Temple's bound for an excited level of LiH₆⁸⁺ as a centred trigonal prism

Nucleus 1 (charge 3) is at (0,0,0); nuclei 2–4 (charge 1) are at height z = 1.8, 1.8 from the z axis, at azimuths 0°, 120° and 240°; nuclei 5–7 (charge 1) are at height z = −1.8, 1.8 from the z axis, at azimuths 0°, 120° and 240°. They are held fixed. An electron in ℝ³, at distances r₁, …, r₇ from them, has H = −½Δ − 3/r₁ − 1/r₂ − … − 1/r₇ in atomic units. We enclose the lowest level E that transforms like z under D₃h, about the centroid, from a trial function's mean ⟨H⟩ and variance σ².

Bounds are rounded outwards (lower ones down, upper ones up), and gaps come from the printed numbers. Each basis's ⟨H⟩ and Eckart's numerator are rounded up, and ρ and Eckart's denominator down.

The point group D₃h makes the sites within {2–7} equivalent. The distances, which the sums use unrounded, are
site | to 1 | to 2 | to 3 | to 4 | to 5 | to 6 | to 7 | others' charge/distance, summed
1 | 0 | 2.55 | 2.55 | 2.55 | 2.55 | 2.55 | 2.55 | 2.36
2 | 2.55 | 0 | 3.12 | 3.12 | 3.6 | 4.76 | 4.76 | 2.52

All trial functions below have E's symmetry. If ρ is at most the next level of that symmetry, then ⟨(H−E)(H−ρ)⟩ ≥ 0, so E ≥ ⟨H⟩ − σ²/(ρ − ⟨H⟩) once ⟨H⟩ < ρ. Birman–Schwinger with N Sturmian shells on each of the 7 sites and a bounded tail certifies these floors under the first three such levels:
N | lowest | second | third | time
2 | −6.73 | −6.13 | −5.04 | 10 ms
4 | −3.97 | −3.46 | −2.76 | 10 ms
6 | −3.63 | −2.76 | −2.16 | 20 ms
8 | −3.59 | −2.63 | −2.08 | 30 ms
12 | −3.58 | −2.59 | −2.06 | 0.2 s
18 | −3.577 | −2.578 | −2.058 | 3.3 s
So take ρ = −2.58.

As a first trial function u, add up
7e^(−0.25rᵢ²) + 10e^(−1.2rᵢ²) + 5e^(−8rᵢ²) for i = 2–4, and its negative for i = 5–7.
With T = −½Δ and V = T − H, normalized u has ⟨T⟩ = 0.586, ⟨V⟩ = 3.634, ‖Tu‖² = 1.240, 2⟨Tu,Vu⟩ = 6.088 and ⟨V²⟩ = 14.648. So ⟨H⟩ is in [−3.048, −3.047] and σ² = ‖Hu‖² − ⟨H⟩² ≈ 1.240 − 6.088 + 14.648 − 9.284, from unrounded integrals, is at most 0.517, which gives E ≥ −3.048 − 0.517/0.467 ≥ −4.16.

Now give each site Gaussians with exponents 0.025×2.5ʲ, j = 0–32 for s, 0–16 for p, 0–7 for d and 2–5 for f, and keep their combinations of that symmetry; the interval integrals take 9.4 s. Temple uses the Ritz vector, and Lehmann's bound is Temple's maximized over the basis, which grows in j or in angular momentum, whichever gives the smaller σ². The split is the percentage of σ² within 0.08 of a site, from 0.08 to 0.8, and beyond 0.8 (uncertified).
basis | size | ⟨H⟩ | σ² ≤ | split | Temple | Lehmann | its gap/(−E)
s, j≤4 | 5 | −3.054 | 0.697 | 19/34/47 | −4.53 | −4.43 | 38%
sp, j≤4 | 20 | −3.554 | 0.279 | 18/69/13 | −3.85 | −3.80 | 6.9%
sp, j≤7 | 32 | −3.5741 | 0.0578 | 76/18/6 | −3.633 | −3.603 | 0.81%
sp, j≤11 | 48 | −3.57429 | 0.0126 | 67/6/27 | −3.5870 | −3.5820 | 0.22%
sp, j≤16 | 68 | −3.57430 | 0.00505 | 18/14/68 | −3.5794 | −3.5790 | 0.13%
spd, j≤16 | 92 | −3.57505 | 0.00271 | 33/11/56 | −3.5778 | −3.5774 | 0.066%
spdf, j≤16 | 112 | −3.575362 | 0.000984 | 87/4/9 | −3.57636 | −3.57607 | 0.020%
spdf, j≤21 | 117 | −3.575362 | 0.000239 | 44/17/39 | −3.57561 | −3.57555 | 0.0053%
spdf, j≤26 | 122 | −3.575362 | 0.000160 | 16/25/59 | −3.57553 | −3.57547 | 0.0030%
spdf, j≤32 | 128 | −3.5753620 | 0.000153 | 12/26/62 | −3.575516 | −3.575459 | 0.0027%
In the last row Temple's bound is 0.000153/0.995 ≈ 0.00015 under ⟨H⟩, and beats the Sturmian floor −3.577.

Raising the top exponent from 15 to 596 divides σ² by 4.6 and lifts Temple's bound by 0.046, while the unrounded ⟨H⟩ moves by 0.0002. In the row sp, j≤7, Lehmann's vector cuts Temple's error, measured from −3.5753620, 2.1-fold although only 85% of it is the wanted state; 14% is the last row's second Ritz state, at −2.57.

Leaving out some of the 128 functions moves the two unrounded bounds as follows:
left out | ⟨H⟩ rises by | Lehmann falls by
j>11 | 5.5×10⁻⁷ | 0.0017
exponents up to 0.0625 | 5.6×10⁻⁷ | 4.7×10⁻⁶
p | 0.089 | 0.027
d | 0.00024 | 0.0012
f | 0.00031 | 0.00081
those on {1} | 0.062 | 0.0045
those on {2–7} | 0.029 | 0.021

The second level's floor from N = 2, −6.13, is under E itself and can't serve as ρ. With ρ = −3.46 from N = 4, Temple's last gap would be 0.0013 in place of 0.00015. Lehmann's method with two levels under ρ = −2.06 gives E ≥ −3.575425. Its floor for the second level of this symmetry, with the second Ritz value, puts that level in [−2.57498, −2.57475], which is [1.00038, 1.00068] above E. By Eckart's inequality, at most (⟨H⟩ − E)/(ρ − E) ≤ 6.3×10⁻⁵/0.995 ≤ 6.4×10⁻⁵ of the last Ritz vector's squared norm lies outside the true state. Altogether −3.575425 ≤ E ≤ −3.575362.